Where Temple's bound loses for ¹A₁, ³E and ³A₁ in H₅³⁺ (square pyramid, R = 1.25 bohr)

Two electrons move in the continuum around fixed nuclei: H(1) is the apex of a square pyramid with every edge R, and H(2), H(3), H(4) and H(5) go round its base, where R = 1.25. In atomic units Ĥ = h₁ + h₂ + 1/r₁₂, with h = −∇²/2 − 1/r_H(1) − 1/r_H(2) − 1/r_H(3) − 1/r_H(4) − 1/r_H(5). Energies omit the nuclear repulsion, 8·1/1.25 + 2·1/1.768 ≈ 7.531. The point group is C4v, with H(1) at (0, 0, 0.71) and H(2) at (0.88, 0, −0.18) and the others placed by symmetry. In each of the sectors ¹A₁ (totally symmetric), ³E (transforming like x) and ³A₁, the levels are E₀ ≤ E₁ ≤ …, with each multiplet counted once. How is a trial function's residual spread over kinetic energy, and what does weighting it gain?

Bounds are rounded outwards (lower ones and ρ down, upper ones up), and gaps and percentages come from the printed numbers. Gaps, w and w·m are rounded up, and shares of ‖r‖² down.

Certified lower bounds on the levels of h include −3.967 (1a₁), −2.587 (1e), −2.353 (2a₁), −1.675 (3a₁), −1.346 (4a₁), −1.319 (2e) and −1.197 (3e). Their sums bound the levels of Ĥ, as the repulsion is positive. Bazley's projection, 1/r₁₂ ≥ (Q r₁₂ Q)⁻¹ with Q spanned by the pairs of 35 orbitals, restores part of it:

sector | some low configurations without repulsion | Bazley's E₀ ≥ | Bazley's E₁ ≥
¹A₁ | (1a₁)² −7.934, 1a₁ 2a₁ −6.320, 1a₁ 3a₁ −5.642 | −7.073 | −5.579
³E | 1a₁ 1e −6.554, 1a₁ 2e −5.286, 1a₁ 3e −5.164 | −5.967 | −4.856
³A₁ | 1a₁ 2a₁ −6.320, 1a₁ 3a₁ −5.642, 1a₁ 4a₁ −5.313 | −5.736 | −5.200

For a normalized ψ of K symmetrized correlated Gaussians, λ = ⟨Ĥ⟩ is an upper bound and r = (Ĥ − λ)ψ is the residual. If λ < ρ ≤ E₁, then (Ĥ − E₀)(Ĥ − ρ) ≥ 0, which gives Temple's E₀ ≥ λ − ‖r‖²/(ρ − λ). Even with half its kinetic energy, h is certified to stay above −4.8. So with T the electrons' kinetic energy and any s > 0, Ĥ + c ≥ (T + s)/2 for c = 9.6 + s/2. Dividing the product by Ĥ + c discounts the residual's short wavelengths, and gives the weighted bound E₀ ≥ λ − μ(ρ + c)/(ρ − λ) for a certified μ ≥ 2⟨r|(T + s)⁻¹|r⟩. Both norms are rounded up far enough to cover the rounding of λ.

Both norms come from m(t) = ⟨r|exp(−tT)|r⟩, in which kinetic energies above about 1/t are damped: ‖r‖² = m(0), and μ must be at least 2∫exp(−st)m(t)dt over t > 0. That integrand is convex, so trapezoids overestimate it, and any μ ≥ Σ w·m will do. The weight w is exp(−st) times the lengths of the intervals beside t, with 2/s for the unbounded one. Each sector's first table has m for several bases, and that sum for the largest, all rounded up. Its second compares some smaller bases' gaps with their error, estimated by the height δ of their λ above the best one.

¹A₁ has ρ = −5.579, s = 2 and c = 10.6:

t | m, K = 8 | m, K = 32 | m, K = 128 | w | w·m
0 | 0.656 | 0.170 | 0.0241 | 2.00×10⁻⁵ | 4.82×10⁻⁷
2×10⁻⁵ | not computed | not computed | 0.00161 | 0.000100 | 1.61×10⁻⁷
0.0001 | not computed | 0.0413 | 0.000602 | 0.000480 | 2.89×10⁻⁷
0.0005 | 0.314 | 0.0131 | 0.000201 | 0.00190 | 3.82×10⁻⁷
0.002 | 0.155 | 0.00564 | 7.92×10⁻⁵ | 0.00947 | 7.51×10⁻⁷
0.01 | 0.0463 | 0.00158 | 2.32×10⁻⁵ | 0.0471 | 1.10×10⁻⁶
0.05 | 0.0119 | 0.000273 | 4.68×10⁻⁶ | 0.172 | 8.05×10⁻⁷
0.2 | 0.00187 | 3.60×10⁻⁵ | 5.22×10⁻⁷ | 0.637 | 3.33×10⁻⁷
1 | 7.67×10⁻⁵ | 2.16×10⁻⁶ | 1.96×10⁻⁸ | 0.244 | 4.79×10⁻⁹

The sum is at most 4.31×10⁻⁶. With μ = 4.31×10⁻⁶ and λ = −7.0254512 the gap is 4.31×10⁻⁶·5.021/1.4464512 ≤ 0.0000150, against Temple's 0.0241/1.4464512 ≤ 0.0167. So E₀ ∈ [−7.0254662, −7.0254512].

K | λ | δ | ‖r‖² | μ | Temple gap/δ | weighted gap/δ
2 | −6.970 | 0.0555 | 1.80 | 0.115 | 23 | 7.5
4 | −7.007 | 0.0185 | 1.20 | 0.0433 | 45 | 8.2
8 | −7.0221 | 0.00335 | 0.656 | 0.00784 | 136 | 8.1
16 | −7.02474 | 0.000711 | 0.383 | 0.00184 | 373 | 9.0
32 | −7.025356 | 9.52×10⁻⁵ | 0.170 | 0.000261 | 1235 | 9.5

³E has ρ = −4.856, s = 2 and c = 10.6:

t | m, K = 16 | m, K = 64 | m, K = 256 | w | w·m
0 | 0.516 | 0.0977 | 0.0157 | 2.00×10⁻⁵ | 3.14×10⁻⁷
2×10⁻⁵ | not computed | not computed | 0.000629 | 0.000100 | 6.29×10⁻⁸
0.0001 | not computed | 0.0156 | 0.000273 | 0.000480 | 1.32×10⁻⁷
0.0005 | 0.225 | 0.00523 | 0.000126 | 0.00190 | 2.40×10⁻⁷
0.002 | 0.0974 | 0.00204 | 5.84×10⁻⁵ | 0.00947 | 5.54×10⁻⁷
0.01 | 0.0303 | 0.000709 | 2.15×10⁻⁵ | 0.0471 | 1.02×10⁻⁶
0.05 | 0.00794 | 0.000172 | 4.90×10⁻⁶ | 0.172 | 8.43×10⁻⁷
0.2 | 0.00128 | 2.34×10⁻⁵ | 6.49×10⁻⁷ | 0.637 | 4.14×10⁻⁷
1 | 7.97×10⁻⁵ | 1.61×10⁻⁶ | 2.19×10⁻⁸ | 0.244 | 5.35×10⁻⁹

The sum is at most 3.59×10⁻⁶. With μ = 3.59×10⁻⁶ and λ = −5.9481495 the gap is 3.59×10⁻⁶·5.744/1.0921495 ≤ 0.0000189, against Temple's 0.0157/1.0921495 ≤ 0.0144. So E₀ ∈ [−5.9481684, −5.9481495].

K | λ | δ | ‖r‖² | μ | Temple gap/δ | weighted gap/δ
4 | −5.920 | 0.0281 | 1.42 | 0.0587 | 47 | 11
8 | −5.9396 | 0.00855 | 0.834 | 0.0189 | 90 | 12
16 | −5.9459 | 0.00225 | 0.516 | 0.00525 | 210 | 12
32 | −5.94779 | 0.000360 | 0.254 | 0.000917 | 646 | 13
64 | −5.948102 | 4.75×10⁻⁵ | 0.0977 | 0.000125 | 1883 | 14

³A₁ has ρ = −5.2, s = 2 and c = 10.6:

t | m, K = 8 | m, K = 32 | m, K = 128 | w | w·m
0 | 0.753 | 0.208 | 0.0459 | 0.000100 | 4.59×10⁻⁶
0.0001 | not computed | not computed | 0.00436 | 0.000500 | 2.18×10⁻⁶
0.0005 | not computed | 0.0342 | 0.00180 | 0.00190 | 3.42×10⁻⁶
0.002 | 0.327 | 0.0125 | 0.000815 | 0.00947 | 7.72×10⁻⁶
0.01 | 0.138 | 0.00421 | 0.000315 | 0.0471 | 1.49×10⁻⁵
0.05 | 0.0389 | 0.00102 | 8.41×10⁻⁵ | 0.172 | 1.45×10⁻⁵
0.2 | 0.00773 | 0.000149 | 1.26×10⁻⁵ | 0.637 | 8.03×10⁻⁶
1 | 0.000543 | 6.37×10⁻⁶ | 4.96×10⁻⁷ | 0.244 | 1.22×10⁻⁷

The sum is at most 5.55×10⁻⁵. With μ = 5.55×10⁻⁵ and λ = −5.716659 the gap is 5.55×10⁻⁵·5.4/0.516659 ≤ 0.000581, against Temple's 0.0459/0.516659 ≤ 0.0889. So E₀ ∈ [−5.717240, −5.716659].

K | λ | δ | ‖r‖² | μ | Temple gap/δ | weighted gap/δ
1 | −5.529 | 0.188 | 1.84 | 0.271 | 30 | 24
2 | −5.588 | 0.129 | 1.71 | 0.194 | 34 | 21
4 | −5.678 | 0.0387 | 1.26 | 0.0762 | 68 | 22
8 | −5.705 | 0.0117 | 0.753 | 0.0230 | 127 | 21
16 | −5.7144 | 0.00226 | 0.402 | 0.00480 | 346 | 22

At most 2.72 m(t) of ‖r‖² can lie at kinetic energies T < 1/t, so the rest lies higher. That share is shown for the largest basis, using a lower bound on its ‖r‖². The table also gives the factors by which the error and the two norms fall as K grows, and the enclosure's width relative to the ionization energy (the ion's ground energy, from a separate trial function, less this level's upper bound: −3.967 + 7.025 = 3.058 for ¹A₁, −3.967 + 5.948 = 1.981 for ³E, −3.967 + 5.716 = 1.749 for ³A₁).

sector | share of ‖r‖² | K | δ falls by | μ by | ‖r‖² by | width | seconds for the largest basis
¹A₁ | 1 − 2.72·0.00161/0.0239 ≥ 81% at T > 50000 | 8 → 32 | 35 | 30 | 3.9 | 0.00049% | 46
³E | 1 − 2.72·0.000629/0.0154 ≥ 88% at T > 50000 | 16 → 64 | 47 | 42 | 5.3 | 0.00095% | 110
³A₁ | 1 − 2.72·0.00436/0.0453 ≥ 73% at T > 10000 | 4 → 16 | 17 | 16 | 3.1 | 0.033% | 46